Moment hierarchy for the mixed-field Ising antiferromagnet on the Kekulé honeycomb lattice, J = (1, 0.4), g = 1.2, h = 0.8

Spins 1/2 with Pauli matrices X, Y, Z sit on the infinite Kekulé honeycomb lattice. Its 2D cell has six sites (A1 to A6), and A6(0,−1) is A6 shifted by (0,−1) cells. Each cell's nine bonds form two symmetry classes:
class 1, J₁ = 1: A1–A2, A1–A4, A2–A3, A3–A6, A4–A5, A5–A6 (making hexagons)
class 2, J₂ = 0.4: A1–A6(0,−1), A2–A5(1,−1), A3–A4(1,0) (making dimers)
H = Σ J ZᵢZⱼ − h Σ Xᵢ − g Σ Zᵢ counts each bond once, with g = 1.2 and h = 0.8. Bound the ground-state energy per site, e.

Bounds and proved ranges are rounded outwards (lower ends down, upper ends up). Gaps and percentages come from the printed numbers.

Let z₁, z₂ be the means of ⟨ZZ⟩ over each class, x that of ⟨X⟩ over the sites and m that of ⟨Z⟩ over the sites. Then e = z₁ + 0.2 z₂ − 0.8 x − 1.2 m. Squares give a first bound. Products are symmetrized, so that anticommuting strings cancel, and a string outside H is bounded by ±1.
Call A1 site 0 and A2, A4, A6(0,−1) sites 1 to 3, with T₁ = Z₀Z₁+Z₀Z₂, T₂ = Z₀Z₃, T₃ = X₀ and T₄ = Z₀. For V = −1.82 − 0.63 T₁ − 0.25 T₂ + T₃ + 0.82 T₄,
  0 ≤ V² = 3.3124 + 2.2932 T₁ + 0.91 T₂ − 3.64 T₃ − 2.9848 T₄ + 0.3969 T₁² + 0.315 T₁T₂ − 1.26 T₁T₃ − 1.0332 T₁T₄ + 0.0625 T₂² − 0.5 T₂T₃ − 0.41 T₂T₄ + T₃² + 1.64 T₃T₄ + 0.6724 T₄².
On average T₁ = 2z₁, T₂ = z₂, T₃ = x, T₄ = m, T₁² ≤ 4, T₁T₂ ≤ 2, T₁T₃ = 0, T₁T₄ = 2m, T₂² = 1, T₂T₃ = 0, T₂T₄ = m, T₃² = 1, T₃T₄ = 0 and T₄² = 1, so 4.5864 z₁ + 0.91 z₂ − 3.64 x − 5.4612 m ≥ −7.2649.
Multiplying by 0.218 gives e ≥ −1.58375 + R, with the remainder R = 0.00017 z₁ + 0.00162 z₂ − 0.00648 x − 0.00946 m (rounded away from zero). Since z₁ ≥ −1, z₂ ≥ −1, x ≤ 1 and m ≤ 1, R ≥ −0.01773. So e ≥ −1.6015.

Any state bounds e from above. These repeat a unit along the given cell vectors, perhaps with commuting or disjoint gates on top, so that interval arithmetic can evaluate them on the infinite lattice.
optimized unit | repeated by | e ≤
six unentangled spins | (1,0) (0,1) | −1.3706
six spins with 9 commuting gates exp(−iθSᶻSᶻ), one a bond, in local axes | (1,0) (0,1) | −1.3746
one 12-site cluster | (1,0) (1,−2) | −1.3748
one 12-site cluster joined by three 4-site gates | (1,0) (1,−2) | −1.3751

The matrix ⟨P†Q⟩ over any list of operators is positive semidefinite in every state. A ground state averaged over symmetries keeps its energy, so entries can be equated under translations and 12 point operations, and many vanish or coincide by spin symmetries and time reversal. Optimizing over the remaining entries, or moments, is a semidefinite program, whose dual certificate is verified in interval arithmetic. The list is centred on A1, with 1 included, and reach is the sum of an operator's sites' distances from the centre, in bonds. For example, with A1, A2, A6(0,−1), A4 as sites 0 to 3, the matrix's real part includes
P \ Q | Z₀ | Z₁ | Z₂ | Z₃ | iY₀
Z₀ | 1 | z₁ | z₂ | z₁ | x
Z₁ | z₁ | 1 | ⟨Z₁Z₂⟩ | ⟨Z₁Z₃⟩ | 0
Z₂ | z₂ | ⟨Z₁Z₂⟩ | 1 | ⟨Z₁Z₂⟩ | 0
Z₃ | z₁ | ⟨Z₁Z₃⟩ | ⟨Z₁Z₂⟩ | 1 | 0
iY₀ | x | 0 | 0 | 0 | 1

rung | operators added (how many) | moments | e ≥ | relative gap to −1.3751 | uncertified z₁, z₂, x, m | seconds
1 | X, Y, Z to reach 1 (12); H's own bond strings to reach 1 (3) | 24 | −1.4275 | 3.8% | −0.74, −0.72, 0.53, 0.10 | <0.1
2 | X, Y, Z to reach 2 (30); H's own bond strings to reach 5 (21) | 141 | −1.4048 | 2.2% | −0.75, −0.73, 0.49, 0.10 | <0.1
3 | other Pauli strings on bonds to reach 1 (24) | 301 | −1.3845 | 0.68% | −0.76, −0.74, 0.47, 0.09 | 0.1
4 | products of spins two steps apart to reach 2 (81) | 881 | −1.3802 | 0.37% | −0.76, −0.75, 0.46, 0.09 | 0.8
5 | three-spin products to reach 2 (81) | 1165 | −1.3791 | 0.29% | −0.76, −0.75, 0.45, 0.09 | 2
6 | X, Y, Z to reach 4 (93); other Pauli strings on bonds to reach 3 (72); three-spin products to reach 3 (243) | 5749 | −1.3763 | 0.087% | −0.77, −0.76, 0.44, 0.08 | 74
Three-spin products live on connected triples.

Starting from rung 5's −1.3791, each group of operators is either dropped or extended by one shell, and the extensions' gains were used to choose rung 6:
operators | e ≥ if dropped | next reach (how many) | moments | e ≥ if extended
X, Y, Z | −1.3793 | 3 (57) | 2072 | −1.3778
H's own bond strings | −1.3797 | 7 (36) | 1740 | −1.3789
other Pauli strings on bonds | −1.3793 | 3 (72) | 2308 | −1.3779
products of spins two steps apart | −1.3808 | not run | – | –
three-spin products | −1.3802 | 3 (243) | 3078 | −1.3772
Dropping products of spins two steps apart costs most, 0.0017 or 43% of that rung's gap. Of the extensions that were run, that of three-spin products gains most, 0.0019 or 48% of that rung's gap. Adding other Pauli strings on bonds gained 0.0203 at first, but only 0.0002 of that is lost by dropping them now.

Rung 6 raises the −1.6015 worked out above to −1.3763, with a separate certificate that isn't printed. So −1.3763 ≤ e ≤ −1.3751. Diagonalizing 12 sites with periods (1,0) (1,−2) gives an uncertified −1.3756. Minimizing and maximizing a mean under rung 5 and e ≤ −1.3751 bounds it too.
symmetry-averaged mean | rung 6, uncertified | best trial state | proved range
z₁ | −0.770 | −0.775 | −0.828 to −0.683
z₂ | −0.759 | −0.765 | −0.822 to −0.655
x | 0.442 | 0.435 | not run
m | 0.084 | 0.082 | 0.055 to 0.125
ZZ on A1–A3 (2 steps) | 0.773 | not run | 0.686 to 0.830
ZZ on A1–A3(−1,0) (2 steps) | 0.769 | not run | 0.678 to 0.829
ZZ on A1–A6 (3 steps) | −0.756 | not run | −0.822 to −0.651
ZZ on A1–A2(−1,0) (3 steps) | −0.754 | not run | not run
ZZ on A1–A1(1,0) (4 steps) | 0.769 | not run | not run

At other values of h, rung 5 and a state with commuting gates, its repeating unit and angles chosen afresh for each row, give these bounds, beside the rung's uncertified means:
h | e ≥ | e ≤ | relative gap | z₁ | z₂ | x | m | ZZ on A1–A3
0.2 | −1.2112 | −1.2110 | 0.017% | −0.98 | −0.98 | 0.11 | 0.01 | 0.98
0.4 | −1.2444 | −1.2441 | 0.024% | −0.94 | −0.94 | 0.22 | 0.02 | 0.94
0.6 | −1.3001 | −1.2988 | 0.10% | −0.86 | −0.86 | 0.34 | 0.05 | 0.87
1 | −1.4823 | −1.4715 | 0.73% | −0.63 | −0.59 | 0.58 | 0.13 | 0.63
1.2 | −1.6100 | −1.5900 | 1.3% | −0.49 | −0.42 | 0.70 | 0.17 | 0.48
1.6 | −1.9245 | −1.8999 | 1.3% | −0.26 | −0.15 | 0.85 | 0.22 | 0.25